A one-dimensional mixture of three Bose gases with contact repulsion

Spinless particles fill an infinite line, with ħ = 1, total density 1 and pair potentials λc δ(x − x′). We bound the ground-state energy per particle, E, at λ = 0.05, 0.2, 0.5 and 10.

Species | Density | Mass | c with A | c with B | c with C
A (boson) | 0.3 | 1 | 2 | 3 | 1
B (boson) | 0.5 | 0.5 | 3 | 3 | 3
C (boson) | 0.2 | 1 | 1 | 3 | 4

Bounds on E and e(γ) are rounded outwards (lower ones down, upper ones up). Gaps come from the printed numbers.

A Lieb–Liniger gas of density n, inverse mass μ and coupling g has the energy density μn³e(γ)/2, with γ = g/(μn). Here e rises from γ at weak coupling to π²/3, and is enclosed from its integral equation, at the unrounded γ. The lowest state of any symmetry is bosonic, so this is a lower bound for any set of species that share μ and g. Split H into such pieces, where the μ's of those that hold a species add to at most its 1/mass, and the g's of those that hold a pair to at most its λc. The pieces' energies add to a lower bound.

λ | Piece | n | μ | g | γ | e(γ) ≥ | Energy
0.05 | ABC | 1 | 0.41 | 0.05 | 0.122 | 0.1048 | 0.02148
0.05 | AB | 0.8 | 0.589 | 0.05 | 0.106 | 0.09217 | 0.01390
0.05 | BC | 0.7 | 0.42 | 0.05 | 0.170 | 0.1421 | 0.01024
0.05 | C | 0.2 | 0.17 | 0.1 | 2.94 | 1.336 | 0.00091
So E ≥ 0.0465. Unused coupling: AB 0.05, BC 0.05.
0.2 | ABC | 1 | 0.45 | 0.2 | 0.444 | 0.3313 | 0.07454
0.2 | AB | 0.8 | 0.55 | 0.2 | 0.455 | 0.3377 | 0.04755
0.2 | BC | 0.7 | 0.52 | 0.2 | 0.549 | 0.3959 | 0.03531
0.2 | C | 0.2 | 0.03 | 0.4 | 66.7 | 3.101 | 0.00037
So E ≥ 0.1577. Unused coupling: AB 0.2, BC 0.2.
0.5 | ABC | 1 | 0.46 | 0.5 | 1.09 | 0.6809 | 0.1566
0.5 | AB | 0.8 | 0.54 | 0.5 | 1.16 | 0.7138 | 0.0987
0.5 | BC | 0.7 | 0.54 | 0.487 | 1.29 | 0.7727 | 0.0716
0.5 | B | 0.5 | 0.46 | 0.013 | 0.0565 | 0.05102 | 0.0015
So E ≥ 0.328. Unused coupling: AB 0.5, BC 0.513, CC 1.013.
10 | ABC | 1 | 0.72 | 10 | 13.9 | 2.526 | 0.909
10 | AB | 0.8 | 0.277 | 7.5 | 33.8 | 2.934 | 0.208
10 | BC | 0.7 | 0.277 | 5.5 | 28.4 | 2.872 | 0.136
10 | A | 0.3 | 0.003 | 2.5 | 2780 | 3.285 | 0.0001
10 | B | 0.5 | 0.726 | 7 | 19.3 | 2.706 | 0.123
10 | C | 0.2 | 0.003 | 24.5 | 40800 | 3.288 | 0.00004
So E ≥ 1.37. Unused coupling: AB 12.5, BC 14.5.

From above, a group of species shares one Lieb–Liniger wavefunction, with μ averaged over its particles and g over its pairs. Groups that overlap are independent, and add the mean field λc n n′ for each two of their species. Separate domains divide the line; n is then the density inside one, and its energy is weighted by its share.

λ | Group | Domain (share) | n | μ | g | γ | e(γ) ≤ | Energy
0.05 | A | 1 (0.44) | 15/22 | 1 | 0.1 | 0.147 | 0.1243 | 0.00867
0.05 | C | 1 (0.44) | 5/11 | 1 | 0.2 | 0.440 | 0.3286 | 0.00679
0.05 | B | 2 (0.56) | 25/28 | 2 | 0.15 | 0.0840 | 0.07413 | 0.02955
Mean field adds 0.00682, so E ≤ 0.0519.
0.2 | A | 1 (0.43) | 30/43 | 1 | 0.4 | 0.573 | 0.4102 | 0.02995
0.2 | C | 1 (0.43) | 20/43 | 1 | 0.8 | 1.72 | 0.9488 | 0.02053
0.2 | B | 2 (0.57) | 50/57 | 2 | 0.6 | 0.342 | 0.2647 | 0.10184
Mean field adds 0.02791, so E ≤ 0.1803.
0.5 | A | 1 (0.43) | 30/43 | 1 | 1 | 1.43 | 0.8349 | 0.0610
0.5 | C | 1 (0.43) | 20/43 | 1 | 2 | 4.30 | 1.645 | 0.0356
0.5 | B | 2 (0.57) | 50/57 | 2 | 1.5 | 0.855 | 0.5661 | 0.2178
Mean field adds 0.0698, so E ≤ 0.385.
10 | AC | 1 (0.44) | 25/22 | 1 | 18.4 | 16.2 | 2.616 | 0.845
10 | B | 2 (0.56) | 25/28 | 2 | 30 | 16.8 | 2.636 | 1.051
So E ≤ 1.90.

Method | λ = 0.05 | λ = 0.2 | λ = 0.5 | λ = 10
E ≥, pieces of one species (0.1 s per λ) | 0.0219 | 0.0702 | 0.136 | 0.41
E ≥, pieces of up to two species (0.05 s) | 0.0396 | 0.1335 | 0.277 | 1.16
E ≥, pieces of up to three species (0.06 s) | 0.0465 | 0.1577 | 0.328 | 1.37
E ≤, all independent | 0.0625 | 0.2323 | 0.542 | 8.52
E ≤, one group | 0.0596 | 0.2082 | 0.444 | 2.01
E ≤, all apart | 0.0620 | 0.2142 | 0.451 | 1.95
E ≤, best grouping | 0.0519 | 0.1803 | 0.385 | 1.90
best gap/upper bound | 10% | 13% | 15% | 28%